Bounds on the spin states of a ligand-centred triangle of three spin-1 ions, with an extra electron

The cluster has eight orbitals and 11 electrons, with model parameters in eV:
- ions A, B and C: orbitals d₁ and d₂ at ε = −4.4; U = 4, J = 0.8
- ligand L: orbitals x and y at ε = 0; no interaction
Each atom has Σ εᵢnᵢ + U Σ nᵢ↑nᵢ↓, plus Kanamori's (U − 5J/2)nᵢnⱼ − 2J Sᵢ·Sⱼ + J(c†ᵢ↑c†ᵢ↓cⱼ↓cⱼ↑ + h.c.) for each pair of its orbitals. The hopping −t Σσ (c†ᵢσ cⱼσ + h.c.) has t = 0.8 for A(d₁)–L(x); t = −0.4 for B(d₁)–L(x) and C(d₁)–L(x); t = 0.69 for B(d₁)–L(y); t = −0.69 for C(d₁)–L(y).

E(S) is this finite model's lowest energy with total spin S, measured from −19.6 eV, the rounded minimum without hopping. Which spin is lowest, and how much of the Hilbert space does a proof need?

Bounds are rounded outwards (lower ones down, upper ones up, after a tiny safety margin that can shift even round values). Differences and percentages come from the printed numbers, and those marked ≤ are rounded up.

Write n(s) for an atom with n electrons and spin s. The atomic multiplets used below are
- A, B and C: 1(1/2) at −4.4; 2(1) at −7.2; 2(0) at −5.6 and −4; 3(1/2) at −5.2; 4(0) at −1.6
- L: 0 for any filling

Sort the states of spin S into classes by the multiplet on each atom, merging classes that differ by a symmetry of the bond pattern. If a state's parts have lengths xₖ, then ⟨H⟩ ≥ Σ fₖxₖ² − 2Σ τₖₗxₖxₗ, where fₖ is class k's atomic energy and τₖₗ, for l < k, is the norm of the hopping between two classes. So this comparison matrix's lowest eigenvalue bounds E(S) from below. H also conserves the parity of the electron count in each of {A(d₁), B(d₁), C(d₁), L(x), L(y)}, A(d₂), B(d₂) and C(d₂), so each parity sector can have its own matrix, and E(S) is at least the least of their bounds. Numerically a lowest state lies in (odd, odd, even, odd) for S = 1/2, (odd, even, odd, odd) for S = 3/2 and (even, odd, odd, odd) for S = 5/2. There the matrix has 22 classes for S = 1/2, 17 classes for S = 3/2 and three classes for S = 5/2, of which the table lists the main ones.

class | A B C L | f | τ to earlier rows, S = 1/2 | τ to earlier rows, S = 3/2 | τ to earlier rows, S = 5/2 | x² at the bound, S = 5/2 | true weight
1 | 3(1/2) 2(1) 2(1) 4(0) | 0 | – | – | – | 0.735 | 0.735
2 | 3(1/2) 2(1) 2(0) 4(0) | 1.6 | – | – | no such state | – | –
3 | 3(1/2) 3(1/2) 2(1) 3(1/2) | 2 | 1.13 to 1, 0.893 to 2 | 1.13 to 1, 0.893 to 2 | 1.38 to 1 | 0.245 | 0.245
4 | 3(1/2) 2(1) 2(0) 4(0) | 3.2 | 0.798 to 3 | 0.800 to 3 | no such state | – | –
5 | 3(1/2) 3(1/2) 2(0) 3(1/2) | 3.6 | 0.893 to 2 | 0.976 to 2 | no such state | – | –
6 | 4(0) 2(1) 2(1) 3(1/2) | 3.6 | 0.798 to 1 | 0.800 to 1 | no such state | – | –
7 | 3(1/2) 3(1/2) 3(1/2) 2(0) | 4 | 1.20 to 3, 0.693 to 5 | 1.20 to 3, 0.693 to 5 | no such state | – | –
8 | 3(1/2) 3(1/2) 3(1/2) 2(1) | 4 | 0.978 to 3, 1.13 to 5 | 1.13 to 3, 0.893 to 5 | 1.38 to 3 | 0.020 | 0.020
9 | 3(1/2) 3(1/2) 1(1/2) 4(0) | 4.8 | 0.980 to 3, 0.566 to 5 | 0.977 to 3, 0.566 to 5 | no such state | – | –
10 | 3(1/2) 3(1/2) 2(0) 3(1/2) | 5.2 | 0.893 to 4, 0.564 to 7, 0.691 to 8, 0.564 to 9 | 0.976 to 4, 0.566 to 7, 0.693 to 8, 0.566 to 9 | no such state | – | –
11 | 4(0) 2(1) 2(0) 3(1/2) | 5.2 | 0.798 to 2 | 0.800 to 2 | no such state | – | –
12 | 4(0) 3(1/2) 2(1) 2(0) | 5.6 | 1.13 to 3, 1.08 to 6, 0.566 to 11 | 1.13 to 3, 1.19 to 6, 0.564 to 11 | no such state | – | –
13 | 4(0) 3(1/2) 2(1) 2(1) | 5.6 | 0.798 to 3, 0.883 to 6, 0.693 to 11 | 0.800 to 3, 0.930 to 6, 0.691 to 11 | no such state | – | –
14 | 4(0) 3(1/2) 3(1/2) 1(1/2) | 7.6 | 0.798 to 7, 0.977 to 8, 0.927 to 12, 1.15 to 13 | 0.800 to 7, 0.980 to 8, 1.05 to 12, 0.976 to 13 | no such state | – | –

With their entries unrounded, the whole matrices' lowest eigenvalues are at least −1.1740, −1.1799 and −0.7973. Next, keep all states below a cut in f. Alone they give an upper bound. Keeping their coupling to the rest, whose own block is replaced by floors from its comparison matrix, gives a lower bound. For S = 5/2 the cuts keep 6, 30, 56 and 56 of 56 states. The last row is a verified diagonalization, and the others took 5.7 s in all.

method | E(1/2) | E(3/2) | E(5/2)
classes by charge alone | ≥ −1.581 | ≥ −1.341 | ≥ −0.964
classes by multiplet | ≥ −1.450 | ≥ −1.476 | ≥ −0.964
classes by multiplet and parity | ≥ −1.174 | ≥ −1.182 | ≥ −0.798
cut at 1 eV | [−1.174, 0.001] | [−1.182, 0.001] | [−0.798, 0.001]
cut at 3 eV | [−1.073, −0.615] | [−0.851, −0.662] | [−0.798, −0.706]
cut at 6 eV | [−0.763, −0.752] | [−0.754, −0.747] | [−0.798, −0.797]
cut at 10 eV | [−0.762, −0.761] | [−0.754, −0.753] | [−0.798, −0.797]
all states | [−0.7613, −0.7612] | [−0.7534, −0.7533] | [−0.7973, −0.7972]

For S = 5/2 the multiplet bound in the sector shown misses by at most 0.0001 eV. Finer classes needn't help: for S = 3/2, splitting the charge classes by multiplet lowers the bound. The ground state is a sextet, and the doublet is 35.9 to 36.1 meV higher. Given its upper bound, the rows down to the cut at 6 eV already exclude the other spins shown. Comparing the bounds by multiplet and parity with each other would wrongly favour S = 3/2.

With every hopping scaled, the bound by multiplet and parity and a numerical eigenvector give these brackets.

factor | E(1/2) | E(3/2) | E(5/2) | width/|E(5/2)|
0.25 | [−0.0526, −0.0506] | [−0.0558, −0.0541] | [−0.05889, −0.05888] | ≤0.02%
0.5 | [−0.230, −0.199] | [−0.234, −0.208] | [−0.22623, −0.22622] | ≤0.01%
1.5 | [−2.807, −1.614] | [−2.751, −1.614] | [−1.55034, −1.55033] | ≤0.01%
2 | [−4.815, −2.796] | [−4.546, −2.714] | [−2.39291, −2.39289] | ≤0.01%